A strict-correlation bound on the ground state of four dipoles hopping on 9 sites of a square lattice

A finite lattice model has four spin-polarized fermionic dipoles, at most one per site. The sites are A (0,0), B (1,0), C (0,1), D (1,1), E (2,1), F (3,1), G (0,2), H (1,2), J (2,2):

  A B
  C D E F
  G H J

The dipolar pair energy 216/r³ is rounded to w = 216, 76, 27, 19, 10, 8, 7 at squared distances r² = 1, 2, 4, 5, 8, 9, 10. An attraction −w to C (−310 on the site itself) gives the rounded site energies v = A −216, B −76, C −310, D −216, E −27, F −8, G −216, H −76, J −19. With n_i counting the particles on site i, the Hamiltonian is Ĥ = T + Σ v_i n_i + W, where W is the total repulsion and T hops with amplitude −t = −30 along the bonds AB, AC, BD, CD, CG, DE, DH, EF, EJ, GH, HJ. E₀ is its lowest eigenvalue.

Bounds are rounded outwards (lower ones down, upper ones up). Gaps come from the printed numbers.

The pair energies are
    B   C   D   E   F   G   H   J
A 216 216  76  19   7  27  19  10
B      76 216  76  19  19  27  19
C         216  27   8 216  76  19
D             216  27  76 216  76
E                 216  19  76 216
F                       7  19  76
G                         216  27
H                             216

Upper bounds. Without hopping, the best configuration (list of occupied sites) is ADFG, with repulsion 76 + 7 + 27 + 27 + 76 + 7 = 220 and site energy −656, so E₀ ≤ −436. A trial vector from diagonalizing 126 states gives E₀ ≤ −470.13, with ⟨n⟩ = A 0.98, B 0.03, C 0.05, D 0.93, E 0.04, F 0.97, G 0.98, H 0.03, J 0.01 (rounding makes them total 4.02). Gaps are relative to the 34.13 that hopping gains.

Lower bounds. For any potential u, Ĥ = (T + Σ (v_i + u_i) n_i) + (W − Σ u_i n_i). The first part describes free fermions, and is at least the sum of its lowest filled levels, which are rounded down here. The second is classical, and is at least its minimum over the 126 configurations.
1. Take u = 0. The filled levels sum to −334.92 − 224.45 − 222.24 − 205.64 = −987.25. The classical minimum is 154, at AFGJ. So E₀ ≥ −833.25 (gap 1064%).
2. Take u = −v, which leaves bare hopping. The filled levels sum to −81.39 − 46.01 − 32.00 − 11.72 = −171.12. The classical minimum is 220 − 656 = −436, at ADFG. So E₀ ≥ −607.12 (gap 401%).
3. Take the mean field of the trial occupations, Σ_{j≠i} w_ij ⟨n_j⟩, rounded and shifted: u = (73, 407, 588, 158, 406, 0, 73, 409, 147). The filled levels sum to −149.47 − 144.90 − 66.75 − 10.26 = −371.38. The classical minimum is 358 − 1810 = −1452, at BCEH. So E₀ ≥ −1823.38 (gap 3965%).
4. Maximize over u, which is Kohn–Sham theory with the strictly correlated functional, and round: u = (148, 73, 305, 150, 133, 0, 155, 80, 72). The filled levels sum to −115.14 − 77.60 − 69.53 − 15.63 = −277.90. The classical minimum is 433 − 666 = −233, at ACEH (tied with ADFG, ADGJ, BCEG, BCEH, BCFH and BCFJ). So E₀ ≥ −510.90 (gap 119%).

Before u is rounded, mixtures of the free ground states and of the classical minima share one density, A 0.85, B 0.15, C 0.18, D 0.82, E 0.08, F 0.90, G 0.83, H 0.15, J 0.03 (uncertified; rounding makes them total 3.99). The determinant of the filled levels is itself a trial state, with energy at most −420.9, which is worse than not hopping at all. The gap of 40.77 has two sources: the trial vector lies 21.79 above step 4's sum of levels and 18.98 above its classical minimum. Eight of the vector's likeliest configurations are
configuration | repulsion W | Σu | W − Σu above its minimum | probability
ADFG | 76 + 7 + 27 + 27 + 76 + 7 = 220 | 453 | 0 | 0.858
ADEG | 76 + 19 + 27 + 216 + 76 + 19 = 433 | 586 | 80 | 0.023
ACFG | 216 + 7 + 27 + 8 + 216 + 7 = 481 | 608 | 106 | 0.021
AFGH | 7 + 27 + 19 + 7 + 19 + 216 = 295 | 383 | 145 | 0.016
ABFG | 216 + 7 + 27 + 19 + 19 + 7 = 295 | 376 | 152 | 0.014
ACDF | 216 + 76 + 7 + 216 + 8 + 27 = 550 | 603 | 180 | 0.012
CDFG | 216 + 8 + 216 + 27 + 76 + 7 = 550 | 610 | 173 | 0.012
AEFG | 19 + 7 + 27 + 216 + 19 + 7 = 295 | 436 | 92 | 0.011

Changing the hopping, with u optimized anew and each gap relative to that hopping's gain:
t | E₀ ≥, with u = 0 | E₀ ≥, best u | E₀ ≤ | gap
5 | −804.9 | −439.01 | −436.99 | 204%
15 | −811.6 | −459.65 | −444.82 | 168%
30 | −833.3 | −510.90 | −470.13 | 119%
50 | −880.6 | −597.88 | −524.82 | 82%
100 | −1058.8 | −850.16 | −728.51 | 42%
300 | −2098.0 | −1954.73 | −1806.53 | 11%